Bottom of the lowest band, from local energies, in a face-centred orthorhombic lattice with space group Fddd

A particle in the infinite continuum has H = −∇² + V, where

V = 2 C₁ − 1.5 C₂
C₁ = sin(x + y) sin z + cos(x − y) cos z
C₂ = sin 2x sin 2y

The coordinates are the phases bᵢ·r of the conventional cell's reciprocal basis, so ∇² = ∂x² + 1.5∂y² + 2∂z², with energies in units of ħ²b₁²/2m. Reciprocal vectors G = (h, j, l) have integer entries that are all even or all odd, and |G|² = h² + 1.5j² + 2l². Bound the least energy E₀, which is measured from V's mean.

Bounds are rounded outwards (lower ones down, upper ones up). Percentages come from the printed numbers.

Term by term V ≥ −(2×2 + 1.5×1) = −5.5, and subdividing the cell proves V ≥ v = −4.33. To improve on E₀ ≥ −4.33, write H = (∇ + ∇S)†·(∇ + ∇S) + ε, with S real and periodic. Here ε = V + ∇²S − |∇S|² is the local energy of exp(−S). The first term is nonnegative and annihilates exp(−S), so min ε ≤ E₀ ≤ max ε (Barta).

Build S from C₁ and C₂. Each symmetrized wave C below has −∇²C = tC, so its coefficient in ∇Cᵢ·∇Cⱼ is that in CᵢCⱼ times (tᵢ + tⱼ − t)/2.

wave | t | size at most
C₁ | 4.5 | 2
C₂ | 10 | 1
C₃ = sin 2x sin 2z | 12 | 1
C₄ = cos(3x + y) cos z − sin(3x − y) sin z | 12.5 | 2
C₅ = sin 2y sin 2z | 14 | 1
C₆ = cos 4x | 16 | 1
C₇ = cos(x + 3y) cos z + sin(x − 3y) sin z | 16.5 | 2
C₈ = cos 2x cos 2y cos 2z | 18 | 1
C₉ = cos 4y | 24 | 1
C₁₀ = sin(3x + 3y) sin z − cos(3x − 3y) cos z | 24.5 | 2
C₁₁ = cos 4x cos 4y | 40 | 1

C₁² = 1/2 + (1/2) C₂ + (1/2) C₃ + (1/2) C₅ + (1/2) C₈, so |∇C₁|² = 9/4 − (1/4) C₂ − (3/4) C₃ − (5/4) C₅ − (9/4) C₈
C₁C₂ = (1/4) C₁ − (1/4) C₄ − (1/4) C₇ − (1/4) C₁₀, so ∇C₁·∇C₂ = (5/4) C₁ − (1/4) C₄ + (1/4) C₇ + (5/4) C₁₀
C₂² = 1/4 − (1/4) C₆ − (1/4) C₉ + (1/4) C₁₁, so |∇C₂|² = 5/2 − (1/2) C₆ + (1/2) C₉ − (5/2) C₁₁

For S = s₁C₁ + s₂C₂, ε has mean −2.25 s₁² − 2.5 s₂², and its terms include C₁ times 2 − 4.5 s₁ − 2.5 s₁s₂ and C₂ times −1.5 − 10 s₂ + 0.25 s₁².

The coefficients 4/9 and −0.15 would make ∇²S cancel V. Tuned for a term-by-term estimate, S = 0.48 C₁ − 0.14 C₂ gives
ε = −0.5674 + 0.008 C₁ − 0.0424 C₂ + 0.1728 C₃ − 0.0336 C₄ + 0.288 C₅ + 0.0098 C₆ + 0.0336 C₇ + 0.5184 C₈ − 0.0098 C₉ + 0.168 C₁₀ + 0.049 C₁₁.
The waves add up to at most 1.5766 in size, so E₀ ≥ −2.144.

Tuned for the true minimum, S = 0.37 C₁ − 0.14 C₂ gives
ε = −0.357025 + 0.4645 C₁ − 0.065775 C₂ + 0.102675 C₃ − 0.0259 C₄ + 0.171125 C₅ + 0.0098 C₆ + 0.0259 C₇ + 0.308025 C₈ − 0.0098 C₉ + 0.1295 C₁₀ + 0.049 C₁₁.
Subdivision proves −0.996 ≤ ε ≤ 0.38 everywhere.

Since min ε is concave in S, it can be maximized numerically, and then proved by subdivision. The listed waves join S in order of their terms' sizes in the last ε above. The shortfall is measured from the upper end of −0.53534 ≤ E₀ ≤ −0.53533, which Ritz's method and a Schur complement give in 580 fully symmetric functions (the ground state is positive, so it has that symmetry).

waves in S | rounded coefficients of C₁, C₂ | E₀ ≥ | relative shortfall | time
C₁ and C₂ | 0.37, −0.14 | −0.996 | 86% | 0.1 s
+ C₈, C₁₀ | 0.41, −0.15 | −0.757 | 41% | 0.8 s
+ C₃, C₄, C₅ | 0.45, −0.14 | −0.618 | 15% | 2.7 s
+ C₆, C₇, C₉, C₁₁ | 0.45, −0.14 | −0.606 | 13% | 0.8 s
+ 11 more from the previous row's ε | 0.46, −0.14 | −0.547 | 2.2% | 0.9 s
+ 22 more from the previous row's ε | 0.46, −0.14 | −0.5373 | 0.37% | 1.8 s

The dual of the first row minimizes the energy over densities subject only to the uncertainty relation ⟨−∇²⟩ ≥ (81/16) ⟨C₁⟩²/⟨9/4 − (1/4) C₂ − (3/4) C₃ − (5/4) C₅ − (9/4) C₈⟩ and those for other mixtures of C₁ and C₂. These means are uncertified:

mean of | relaxed density | ground state
C₁ | −0.67 | −0.45
C₂ | 0.27 | 0.12
−∇² | 0.74 | 0.53

Second-order perturbation theory gives −2²×(1/2)/4.5 − 1.5²×(1/4)/10 ≈ −0.5007, which is provably too high, by about 6.5% of |E₀|.